A quantum Hall bilayer at total filling 2/3 of the lowest Landau level, with Yukawa repulsion

Spin-polarized electrons, half in each of two infinite planes, are confined to the lowest Landau level, at total filling ν = 2/3, with no tunnelling. Lengths are in magnetic lengths ℓ, and energies in e²/ℓ. The pair potential is v(r) = exp(−2r)/r, with transform v̂(k) = 2π/√(k² + 4). Between the layers it is v_o = v(√(r² + d²)), for separations d = 0.5, 1 and 3. We bound ε, the least interaction energy per particle less the uniform mean field, in this projected model.

Bounds are rounded outwards: lower ones and their terms down, and upper ones (the trial states' energies) up. Gaps and percentages come from the printed numbers.

A particle has on average aₘ ≥ 0 partners of relative angular momentum m in its own layer, and bₘ ≥ 0 in the other. The guiding centres Rⱼ have three nonnegative structure factors s = ⟨|Σⱼσⱼ exp(ik·Rⱼ)|²⟩/N, averaged over angles. In s₊, σ = 1 and the mean density's peak is removed; in s₋, σ = ±1 by layer; and in sₓ, σ flips the layer. With [f] = ∫s f exp(−x/2) dx, x = k² and Laguerre's Lₘ(x),

aₘ = 2/3 − 2(−1)ᵐ + ([Lₘ]₊ + [Lₘ]₋)/2, bₘ = 2/3 + ([Lₘ]₊ − [Lₘ]₋)/2, [Lₘ]ₓ = (−1)ᵐ(2 − bₘ).

The last relation holds because swapping a pair's labels is, by the statistics, swapping its positions. Likewise aₘ = 0 for even m. With U_± = (v̂ ± v̂_o)/(8π), ε = ε₀ + ([U₊]₊ + [U₋]₋)/2, where ε₀ = −½∫(U₊ + U₋) exp(−x/2) dx = −0.210685, rounded down. Since s ≥ 0, any W ≤ U has [W] ≤ [U], and any Y ≥ 0 has [Y] ≥ 0. A certificate is a W whose moment the constraints bound from below. Interval arithmetic proves each inequality for all x > 0.

d = 0.5.
W₊ = 0.125L₀ + 0.006L₁ = 0.131 − 0.006x ≤ U₊
W₋ = 0.075L₀ + 0.003L₁ = 0.078 − 0.003x ≤ U₋

x | 0.5 | 1 | 2 | 4 | 6 | 10 | 15
U₊ | 0.1587 | 0.1484 | 0.1321 | 0.1099 | 0.0953 | 0.0771 | 0.0638
W₊ | 0.1280 | 0.1250 | 0.1190 | 0.1070 | 0.0950 | 0.0710 | 0.0410
U₋ | 0.0770 | 0.0753 | 0.0721 | 0.0669 | 0.0628 | 0.0565 | 0.0509
W₋ | 0.0765 | 0.0750 | 0.0720 | 0.0660 | 0.0600 | 0.0480 | 0.0330

So [W₊]₊ + [W₋]₋ = 0.382 − 0.262ν + 0.05b₀ + 0.009a₁ + 0.003b₁, and ε ≥ −0.21069 + 0.10366 = −0.10703.

d = 1.
W₊ = 0.105L₀ + 0.005L₁ = 0.11 − 0.005x ≤ U₊
W₋ = 0.095L₀ + 0.005L₁ = 0.1 − 0.005x ≤ U₋

x | 0.5 | 1 | 2 | 4 | 5.9 | 10 | 15
U₊ | 0.1320 | 0.1238 | 0.1109 | 0.0936 | 0.0829 | 0.0684 | 0.0581
W₊ | 0.1075 | 0.1050 | 0.1000 | 0.0900 | 0.0805 | 0.0600 | 0.0350
U₋ | 0.1037 | 0.0999 | 0.0933 | 0.0832 | 0.0760 | 0.0652 | 0.0566
W₋ | 0.0975 | 0.0950 | 0.0900 | 0.0800 | 0.0705 | 0.0500 | 0.0250

So [W₊]₊ + [W₋]₋ = 0.38 − 0.22ν + 0.01b₀ + 0.01a₁, and ε ≥ −0.21069 + 0.11666 = −0.09403.

d = 3.
W₊ = 0.108L₀ + 0.007L₁ = 0.115 − 0.007x ≤ U₊
W₋ = W₊ ≤ U₋

x | 0.5 | 1 | 2 | 3 | 3.1 | 4 | 7 | 10
U₊ | 0.1181 | 0.1119 | 0.1021 | 0.0945 | 0.0939 | 0.0884 | 0.0754 | 0.0668
W₊ | 0.1115 | 0.1080 | 0.1010 | 0.0940 | 0.0933 | 0.0870 | 0.0660 | 0.0450
U₋ | 0.1176 | 0.1117 | 0.1020 | 0.0945 | 0.0938 | 0.0884 | 0.0754 | 0.0668

So [W₊]₊ + [W₋]₋ = 0.404 − 0.23ν + 0.014a₁, and ε ≥ −0.210685 + 0.125333 = −0.085352.

Upper bounds come from Hartree–Fock states. In a coherent one every electron is in the layers' even superposition, and in a staggered one each layer has its own shifted copy of the pattern.

State | d = 0.5 | d = 1 | d = 3
coherent uniform occupation | −0.0919 | −0.0770 | −0.07030
coherent stripes | −0.0950 (period 3.8) | −0.0795 (period 3.8) | −0.07220 (period 3.8)
coherent triangular Wigner crystal | −0.0959 (of holes) | −0.0802 (of holes) | −0.07273 (of holes)
coherent triangular crystal of 2-particle bubbles | −0.0934 (of holes) | −0.0782 (of holes) | −0.07117 (of holes)
staggered stripes | −0.0924 (period 7.5) | −0.0800 (period 4.6) | −0.07777 (period 3.8)
staggered triangular Wigner crystal | −0.0848 | −0.0812 | −0.07988
staggered square Wigner crystal | −0.0885 | −0.0819 | −0.07939

Optimized lower bounds follow, first from the pair constraints up to a given m, and last with one group of them left out.

Constraints | d = 0.5 | d = 1 | d = 3 | Time
s ≥ 0 alone | −0.2107 | −0.2107 | −0.21069 | –
m ≤ 1 | −0.1069 | −0.0903 | −0.08472 | 0.06 s
m ≤ 3 | −0.1069 | −0.0900 | −0.08299 | 0.1 s
m ≤ 5 | −0.1065 | −0.0900 | −0.08299 | 0.1 s
m ≤ 7 | −0.1061 | −0.0898 | −0.08299 | 0.2 s
m ≤ 11 | −0.1059 | −0.0897 | −0.08291 | 0.3 s
m ≤ 15 | −0.1058 | −0.0897 | −0.08288 | 0.3 s
m ≤ 19 | −0.1058 | −0.0896 | −0.08288 | 0.4 s
m ≤ 19 without the statistics' zeros | −0.1063 | −0.0896 | −0.08297 | –
m ≤ 18 without aₘ ≥ 0 | −0.1076 | −0.0954 | −0.09124 | –
m ≤ 19 without bₘ ≥ 0 | −0.1178 | −0.0925 | −0.08290 | –
m ≤ 19 without sₓ ≥ 0 | −0.1059 | −0.0897 | −0.08288 | –

With gaps relative to the best trial energy:
At d = 0.5, −0.1058 ≤ ε ≤ −0.0959 (10%).
At d = 1, −0.0896 ≤ ε ≤ −0.0819 (9.4%).
At d = 3, −0.08288 ≤ ε ≤ −0.07988 (3.8%).

The first amplitudes at the relaxations' optima are uncertified, and 0 means under 0.0005.

m | 0 | 1 | 2 | 3 | 4 | 5 | 6 | 7
pseudopotential Vₘ in a layer | 0.226 | 0.0185 | 0.00362 | 0.000984 | 0.000324 | 0.000121 | 0.0000496 | 0.0000218
d = 0.5, Vₘ across | 0.0753 | 0.0124 | 0.00288 | 0.000840 | 0.000286 | 0.000109 | 0.0000454 | 0.0000202
d = 0.5, aₘ | 0 | 0 | 0 | 2.28 | 0 | 0 | 0 | 1.93
d = 0.5, bₘ | 0 | 0.42 | 2.94 | 0.63 | 0 | 0 | 0 | 0.76
d = 1, Vₘ across | 0.0253 | 0.00595 | 0.00169 | 0.000554 | 0.000204 | 0.0000817 | 0.0000352 | 0.0000161
d = 1, aₘ | 0 | 0 | 0 | 1.68 | 0 | 1.10 | 0 | 2.29
d = 1, bₘ | 0 | 0.46 | 3.02 | 0.70 | 0 | 0 | 0 | 0.15
d = 3, Vₘ across | 0.000341 | 0.000148 | 0.0000670 | 0.0000316 | 0.0000154 | 7.78×10⁻⁶ | 4.04×10⁻⁶ | 2.15×10⁻⁶
d = 3, aₘ | 0 | 0 | 0 | 0.38 | 0 | 4.98 | 0 | 0.83
d = 3, bₘ | 0 | 1.14 | 2.39 | 0 | 0 | 0.19 | 0 | 0.31